Delsarte–Yudin bounds for 21 particles on the sphere S⁶ with the harmonic contact repulsion max(0, 1 − r/1.4)²

N = 21 classical particles lie on the unit sphere in ℝ⁷, and r is the chord between two. The energy E sums max(0, 1 − r/1.4)² over all 210 pairs, and E₀ is its minimum. Particles may coincide.

Bounds are rounded outwards (lower ones down, upper ones up). Gaps and the slack on the trial come from the printed bounds.

Write max(0, 1 − r/1.4)² as f(t), with t = x·y = 1 − r²/2. The zonal polynomials of S⁶ are P₁ = t, P₂ = (7t² − 1)/6, P₃ = (3t³ − t)/2, P₄ = (33t⁴ − 18t² + 1)/16, P₅ = (143t⁵ − 110t³ + 15t)/48, … By the addition theorem, each structure factor S_k = 1 + (2/21) Σ_pairs P_k(t) is a sum of squares. For h = Σ c_k P_k,
E = 220.5 c₀ − 10.5 h(1) + Σ_pairs (f − h) + 10.5 Σ_(k≥1) c_k S_k,
so E₀ ≥ 220.5 c₀ − 10.5 h(1) if h ≤ f and c₁, c₂, … ≥ 0. Numerically f = 0.0254 + 0.104 P₁ + 0.188 P₂ + 0.187 P₃ + 0.101 P₄ + 0.0320 P₅ + 0.0353 P₆ + 0.0544 P₇ + 0.0338 P₈ + 0.00510 P₉ + 0.0125 P₁₀ + 0.0306 P₁₁ + 0.0192 P₁₂ − 0.00163 P₁₃ + 0.00472 P₁₄ + … The negative P₁₃ term rules out h = f.

Linear programs find h, and interval arithmetic proves h ≤ f. The dual optimum (uncertified) gives a particle w partners at each contact point t, and its first negative S_k shows the least degree worth trying next. Up to degree 1 nothing beats h = 0 noticeably.
degree | t (w) with w ≥ 0.01 | f(t) | lower bound | next S_k ≤ −0.002 (k ≤ 14) | seconds
2 | −1 (2), 0.053 (18.1) | 0, 0.0003 | 0.053 | S₃ = −1.4 | 0.1
3 | −0.592 (5), 0.13 (15) | 0, 0.003 | 0.526 | – | 0.1

The best of 300 descents has, numerically, 4 kinds of site (12 + 4 + 4 + 1), with t from −0.704 to 0.257. Its S_k start 6.2×10⁻⁵, 0.035, 0.17, 1.1, 1.8, 0.83, 0.60, 1.1, 1.2, 1.0, 0.93, 0.94, 1.0, 1.1. Its verified energy gives 0.526 ≤ E₀ ≤ 0.789. Relative to the upper bound, the gap is 93% at degree 2 and 33% at 3.

A short certificate is exactly
h = 0.0138 + 0.062 P₁ + 0.098 P₂ + 0.068 P₃,
with h ≤ f proved on 10 subintervals. It has h(1) = 0.2418 against f(1) = 1, so E₀ ≥ 0.504. Its slack on the trial is 0.285. From unrounded values, the S_k supply 55.2% of that, including S₂ (12.6%) and S₃ (42.6%). The table shares out the rest, assigning the trial's pairs to the nearest local minimum of f − h.
t | P₁, P₂, P₃ | f | h | pairs | share of slack
−0.593 | −0.593, 0.244, −0.016 | 0 | −0.0002 | 60 | 15.1%
0.131 | 0.131, −0.147, −0.062 | 0.0034 | 0.0033 | 150 | 29.7%

The same h gives E₀ ≥ 0.0069N² − 0.1209N for every N.
N | lower | upper
19 | 0.193 | 0.487
20 | 0.342 | 0.641
21 | 0.504 | 0.789
22 | 0.679 | 0.951
23 | 0.869 | 1.125